Density-matrix bounds for H₂PSH as the orbital space grows

The model geometry is Cs, with these bond lengths in Å: P–S 2.13; P–H1, P–H2 1.42; S–H3 1.35. Angles: H1–P–S 97°, H3–S–P 95°. Dihedral: H1–P–S–H3 −133°. H(M) is the Coulomb Hamiltonian of 10 electrons in the 5 highest filled orbitals of restricted Hartree–Fock/cc-pVDZ and the first M − 5 of their MP2 natural virtual orbitals, with 12 inner orbitals (10 a′, 2 a″) kept full. This finite model is defined by its integrals in double precision, and its lower bounds say nothing about the continuum.

Orbitals (Cs labels; main atomic weights; outer means beyond the valence shells):
1 (a′): σ(S–H3); S 3p 53%, H3 1s 26%
2 (a″): σ(P–H); H1/H2 1s 47%, P 3p 45%
3 (a′): σ(P–S); S 3p 42%, P 3p 36%
4 (a′): mixed; P 3p 59%, S 3p 20%
5 (a″): S 3p
6 (a′): σ*(P–S); P 3p 40%, S 3p 36%, non-valence 12%
7 (a″): σ*(P–H); P 3p 48%, H1/H2 1s 34%, non-valence 16%
8 (a′): σ*(S–H3); H3 1s 26%, S 3p 25%, non-valence 35%
9 (a′), 10 (a″): outer

E(M) is its lowest singlet eigenvalue, in millihartree (mEh) from the Hartree–Fock determinant Φ, at −740.0189 hartree. How tight are the lower bounds at M = 6, 7, 8 and 10, and does a bound for one space hold in the next?

Energy bounds are rounded outwards (lower ones down, upper ones up), and the tabulated MP2, CCSD and CCSD(T) energies towards E. The gaps and percentages that follow come from the printed numbers, and are rounded up where marked ≤.

⟨H⟩ is linear in the one- and two-electron density matrices (the moments), so its minimum under conditions that every state obeys is a lower bound, here certified in interval arithmetic. The minimizing moments are called the optimum. With annihilators a, occupations n = a†a and their total N, ⟨B†B⟩ ≥ 0 for any linear combination B of monomials aa (D), a†a† (Q) or a†a (G). For aaa (T1) or a†aa (T2), the three-electron terms cancel in ⟨B†B + BB†⟩ ≥ 0. The moments are spin-invariant, and obey the sum rules ⟨X(N − 10)⟩ = ⟨XS_z⟩ = 0 for X = 1 or a†a.

The MP2 occupations of orbitals 6 to 10 are 0.025, 0.020, 0.018, 0.013, 0.013. Full CI gives the trial states Ψ, which are numerically exact.
M | determinants | totally symmetric singlet functions | distinct moments | E ≤
6 | C(6,5)² = 36 | 13 | 204 | −10.0119
7 | C(7,5)² = 441 | 104 | 353 | −21.0900
8 | C(8,5)² = 3,136 | 606 | 583 | −36.9872
10 | C(10,5)² = 63,504 | 9,772 | 1,358 | −68.18

Lower bounds, each with its gap over the correlation energy −E(M) and its seconds (– was not run):
M | DQ | DQG | DQG+T1 | DQG+T1+T2
6 | −10.0120 (≤ 0.0010%, 0.02) | −10.0120 (≤ 0.0010%, 0.05) | −10.0120 (≤ 0.0010%, 0.08) | −10.0120 (≤ 0.0010%, 0.3)
7 | −41.7 (98%, 0.04) | −22.323 (5.8%, 0.09) | −22.011 (4.4%, 0.2) | −21.1036 (0.064%, 1.3)
8 | −135.8 (267%, 0.1) | −44.22 (20%, 0.2) | −40.38 (9.2%, 0.4) | −37.1089 (0.33%, 4.1)
10 | −577 (746%, 0.7) | −92.0 (35%, 1.2) | −76.75 (13%, 2.9) | –
At M = 6 there are only two holes, for which Q is exact.

At M = 7 (moments are uncertified), the DQG optimum violates T1, for example on orbitals 1 [σ(S–H3)], 3 [σ(P–S)], 4 [mixed], 6 [σ*(P–S)] and 7 [σ*(P–H)]. Take B₁ = a₄↑a₁↓a₁↑, B₂ = a₇↓a₇↑a₄↑, B₃ = a₆↓a₆↑a₃↑ and B₄ = a₆↓a₆↑a₄↑, with {B₁†, B₃} = {B₂†, B₃} = 0 (braces are anticommutators).
rounded mean of | Ψ | DQG
{B₁†, B₁} = n₁↑n₁↓n₄↑ + (1−n₁↑)(1−n₁↓)(1−n₄↑) = 1 − n₁↑ − n₁↓ − n₄↑ + n₁↑n₁↓ + n₁↑n₄↑ + n₁↓n₄↑ | 0.99085 | 0.99085
{B₂†, B₂} = n₄↑n₇↑n₇↓ + (1−n₄↑)(1−n₇↑)(1−n₇↓) | 0.00924 | 0.00853
{B₃†, B₃} = n₃↑n₆↑n₆↓ + (1−n₃↑)(1−n₆↑)(1−n₆↓) | 0.00817 | 0.00705
{B₄†, B₄} = n₄↑n₆↑n₆↓ + (1−n₄↑)(1−n₆↑)(1−n₆↓) | 0.00741 | 0.00618
{B₁†, B₂} = [n₄↑ + (1−n₄↑)]a†₁↑a†₁↓a₇↓a₇↑ = a†₁↑a†₁↓a₇↓a₇↑ | −0.00254 | −0.00290
{B₁†, B₄} = [n₄↑ + (1−n₄↑)]a†₁↑a†₁↓a₆↓a₆↑ = a†₁↑a†₁↓a₆↓a₆↑ | −0.03749 | −0.03924
{B₂†, B₄} = [n₄↑ + (1−n₄↑)]a†₇↑a†₇↓a₆↓a₆↑ = a†₇↑a†₇↓a₆↓a₆↑ | 0.00334 | 0.00473
{B₃†, B₄} = [n₆↑n₆↓ − (1−n₆↑)(1−n₆↓)]a†₃↑a₄↑ = −(1 − n₆↑ − n₆↓)a†₃↑a₄↑ | −0.00511 | −0.00405
For B = B₁ − 12B₂ + 12B₃ + 22B₄, the last column gives ⟨B†B + BB†⟩ = 0.99085 + 144×0.00853 + 144×0.00705 + 484×0.00618 + 24×0.00290 − 44×0.03924 − 528×0.00473 − 528×0.00405 = −0.06731, against 1.03413 in Ψ. Alone, this 4×4 block gains next to nothing.

At M = 7, the DQG optimum violates T2, for example on orbitals 3 [σ(P–S)], 4 [mixed] and 6 [σ*(P–S)]. Take B₁ = a†₄↓a₆↑a₃↑ and B₂ = a†₄↓a₆↑a₄↑.
rounded mean of | Ψ | DQG
{B₁†, B₁} = n₃↑(1−n₄↓)n₆↑ + (1−n₃↑)n₄↓(1−n₆↑) = n₄↓ − n₃↑n₄↓ + n₃↑n₆↑ − n₄↓n₆↑ | 0.00517 | 0.00544
{B₂†, B₂} = n₄↑(1−n₄↓)n₆↑ + (1−n₄↑)n₄↓(1−n₆↑) | 0.00157 | 0.00057
{B₁†, B₂} = [(1−n₄↓)n₆↑ − n₄↓(1−n₆↑)]a†₃↑a₄↑ = −(n₄↓ − n₆↑)a†₃↑a₄↑ | −0.00266 | −0.00230
In the last column the cross term's size exceeds the Cauchy–Schwarz limit √(0.00544×0.00057) = 0.00176. For B = B₁ + 2B₂, ⟨B†B + BB†⟩ = 0.00544 + 4×0.00057 − 4×0.00230 = −0.00148, against 0.00081 in Ψ. Alone, this 2×2 block gives E ≥ −22.300, closing 1.9% of the gap.

At M = 8, the DQG optimum violates T1, for example on orbitals 5 [S 3p], 7 [σ*(P–H)] and 8 [σ*(S–H3)]. Take B₁ = a₈↑a₇↓a₅↑ and B₂ = a₈↓a₇↑a₅↑.
rounded mean of | Ψ | DQG
{B₁†, B₁} = n₅↑n₇↓n₈↑ + (1−n₅↑)(1−n₇↓)(1−n₈↑) = 1 − n₅↑ − n₇↓ − n₈↑ + n₅↑n₇↓ + n₅↑n₈↑ + n₇↓n₈↑ | 0.0015 | 0.0005
{B₂†, B₂} = n₅↑n₇↑n₈↓ + (1−n₅↑)(1−n₇↑)(1−n₈↓) | 0.0007 | 0.0004
{B₁†, B₂} = [n₅↑ + (1−n₅↑)]a†₇↓a†₈↑a₈↓a₇↑ = a†₇↓a†₈↑a₈↓a₇↑ | 0.0000 | 0.0011
In the last column the cross term's size exceeds the Cauchy–Schwarz limit √(0.0005×0.0004) = 0.0004. For B = B₁ − B₂, ⟨B†B + BB†⟩ = 0.0005 + 0.0004 − 2×0.0011 = −0.0013, against 0.0022 in Ψ. Alone, this 2×2 block gains next to nothing.

At M = 8, the DQG optimum violates T2, for example on orbitals 3 [σ(P–S)], 5 [S 3p], 7 [σ*(P–H)] and 8 [σ*(S–H3)]. Take B₁ = a†₃↑a₈↑a₅↑ and B₂ = a†₈↓a₈↑a₇↓.
rounded mean of | Ψ | DQG
{B₁†, B₁} = (1−n₃↑)n₅↑n₈↑ + n₃↑(1−n₅↑)(1−n₈↑) = n₃↑ − n₃↑n₅↑ − n₃↑n₈↑ + n₅↑n₈↑ | 0.0026 | 0.0015
{B₂†, B₂} = n₇↓n₈↑(1−n₈↓) + (1−n₇↓)(1−n₈↑)n₈↓ | 0.0030 | 0.0001
{B₁†, B₂} = [n₈↑ + (1−n₈↑)]a†₅↑a†₈↓a₇↓a₃↑ = a†₅↑a†₈↓a₇↓a₃↑ | 0.0005 | 0.0019
In the last column the cross term's size exceeds the Cauchy–Schwarz limit √(0.0015×0.0001) = 0.0004. For B = B₁ − B₂, ⟨B†B + BB†⟩ = 0.0015 + 0.0001 − 2×0.0019 = −0.0022, against 0.0046 in Ψ. Alone, this 2×2 block gives E ≥ −44.15, closing 1.0% of the gap.

The best bounds enclose the fall in E at each step. The last two columns name the first trial state that lies below the smaller space's lower bound.
step | at least | at most | undercuts DQG | undercuts DQ
6 → 7 | −10.0120 − (−21.0900) = 11.078 | −10.0119 − (−21.1036) = 11.0917 | M = 7 | M = 7
7 → 8 | −21.1036 − (−36.9872) = 15.8836 | −21.0900 − (−37.1089) = 16.0189 | M = 8 | M = 10
8 → 10 | −37.1089 − (−68.18) = 31.0711 | −36.9872 − (−76.75) = 39.7628 | M = 10 | none here
So a bound does not carry over: the best one for M = 6, 7 or 8 is provably false in the next space.

Floating-point approximations, and the side of E(M) on which the bounds put them:
M | MP2 | CCSD | CCSD(T)
6 | −6.8 above | −10.0119 undecided | −10.0119 undecided
7 | −15.0 above | −20.949 above | −21.051 above
8 | −26.4 above | −36.75 above | −36.920 above
10 | −51.8 above | −67.73 above | −68.05 above
With all 34 virtual orbitals, MP2 gives −170.9.